Building a superpotential for a sum of two powers, one function at a time

In the continuum in three dimensions, H = −∇² + V(r) (ħ = 1, mass ½), with V(r) = r² + 15r^(3/2). Bound the lowest level E with ℓ = 0 and with ℓ = 1 by factorizing H. Errors are relative to the kinetic energy.

Bounds are rounded outwards (lower ones down, upper ones up). Errors come from the printed numbers, unless stated otherwise.

For ℓ = 0 and any φ(r), let A = d/dr − 1/r + φ. On reduced radial functions H = A†A + L, where L = V + φ′ + 2φ/r − φ², so E ≥ inf L (Barta), as A†A ≥ 0. If the solution of Au = 0 has a finite norm and energy, it gives the upper bound ⟨L⟩. Maximizing inf L is a convex problem. Of 34 candidate terms, each step adds the one that does best and can be rounded and proved in interval arithmetic, with near ties going to the shorter formula. A few of the others, picked by rank, are compared with it, using unrounded and uncertified optima. The tables give each step's bounds, L at a few radii, and the time to round and prove the lower bound. Errors are measured from the middle of the node count's interval.

1. Alone, r/(4 + r²) leaves an error of 6.7%. Using r e^(−0.25r²) instead would make it 1.1 times as large, and using r^(3/4) instead would make it 1.5 times as large. With φ = 17r/(4 + r²), L = 15r^(3/2) + r² + 51/(4 + r²) − 323r²/(4 + r²)² ≥ 12.75, tightest at r ≈ 0 and 0.77. Here u = r (4 + r²)^(−17/2).
2. Adding r e^(−25r²) removes 34% of the error. That gain would be 92% as large with e^(−5r), 82% with r e^(−5r) and 4.4% with r. With φ = 16.43r/(4 + r²) + 0.2r e^(−25r²), L = 15r^(3/2) + r² + 49.29/(4 + r²) − 302.8049r²/(4 + r²)² + 0.6e^(−25r²) − 10r²e^(−25r²) − 0.04r²e^(−50r²) − 6.572r²e^(−25r²)/(4 + r²) ≥ 12.88, tightest at r ≈ 0.21 and 0.66. Here u = r (4 + r²)^(−8.215) exp(0.004e^(−25r²)).
3. Adding r e^(−0.25r²) removes 48% of the error. That gain would be 80% as large with r, under 1% with √(2 + r) and under 1% with a constant. With φ = 50r/(4 + r²) + 0.2r e^(−25r²) − 8.34r e^(−0.25r²), φ′ = −50(2 + r)(r − 2)/(4 + r²)² + (0.2 − 10r²)e^(−25r²) + 4.17(r² − 2)e^(−0.25r²) and L ≥ 13, tightest at r ≈ 0.68.

A validated node count gives 13.13143 < E < 13.13144, with a kinetic energy near 5.68.
step | lower | error | upper | error | L(0.1) | L(0.32) | L(0.55) | L(0.84) | L(1) | time
1 | 12.75 | 6.7% | 13.156 | 0.43% | 13.00 | 13.28 | 13.00 | 12.80 | 13.28 | 10 ms
2 | 12.88 | 4.4% | 13.180 | 0.86% | 12.96 | 12.94 | 12.93 | 13.08 | 13.75 | 40 ms
3 | 13 | 2.3% | 13.1358 | 0.077% | 13.12 | 13.07 | 13.05 | 13.12 | 13.48 | 50 ms

Refitting without one term multiplies the final unrounded error by 2.5 (r/(4 + r²)), 2.3 (r e^(−25r²)) and 2.0 (r e^(−0.25r²)).

For ℓ = 1, L = V + φ′ + 4φ/r − φ².

1. Alone, r/√(4 + r²) leaves an error of 5.6%. Using r^(3/4) instead would make it 1.1 times as large, and using r/(4 + r²) instead would make it 1.3 times as large. With φ = 8.1r/√(4 + r²), L = 15r^(3/2) + r² + 40.5/√(4 + r²) − 65.61r²/(4 + r²) − 8.1r²/(4 + r²)^(3/2) ≥ 20.19, tightest at r ≈ 1.1. Here u = r² exp(−8.1√(4 + r²)).
2. Adding e^(−5r) removes 72% of the error. That gain would be 98% as large with r e^(−5r). With φ = 7.76r/√(4 + r²) + 0.2e^(−5r), L = 15r^(3/2) + r² + 38.8/√(4 + r²) − 60.2176r²/(4 + r²) − 7.76r²/(4 + r²)^(3/2) + 0.8e^(−5r)/r − e^(−5r) − 3.104r e^(−5r)/√(4 + r²) − 0.04e^(−10r) ≥ 20.55, tightest at r ≈ 0.37 and 0.87. Here u = r² exp(0.04e^(−5r) − 7.76√(4 + r²)).
3. Adding r e^(−0.25r²) removes 48% of the error. That gain would be 93% as large with r. With φ = 9.4r/√(4 + r²) + 0.5e^(−5r) − 0.847r e^(−0.25r²), φ′ = 37.6/(4 + r²)^(3/2) − 2.5e^(−5r) + 0.4235(r² − 2)e^(−0.25r²) and L ≥ 20.618, tightest at r ≈ 0.45 and 1.0.

A validated node count gives 20.69078 < E < 20.69079, with a kinetic energy near 8.97.
step | lower | error | upper | error | L(0.2) | L(0.52) | L(0.77) | L(1.1) | L(2) | time
1 | 20.19 | 5.6% | 20.6967 | 0.066% | 20.84 | 21.09 | 20.67 | 20.20 | 26.51 | 30 ms
2 | 20.55 | 1.6% | 20.702 | 0.13% | 21.04 | 20.60 | 20.57 | 20.73 | 28.66 | 60 ms
3 | 20.618 | 0.81% | 20.6919 | 0.012% | 22.396 | 20.636 | 20.675 | 20.623 | 24.163 | 80 ms

At step 3 the dual optimum (uncertified), the lowest-energy distribution that these terms can't rule out, puts probabilities 0.43 and 0.57 at r ≈ 0.443 and 1.04. Its ⟨r⟩ ≈ 0.783 and ⟨V⟩ ≈ 11.7 compare with the true 0.793 and 11.7.

These factorizations alone put the excitation energy between 7.48 and 7.70.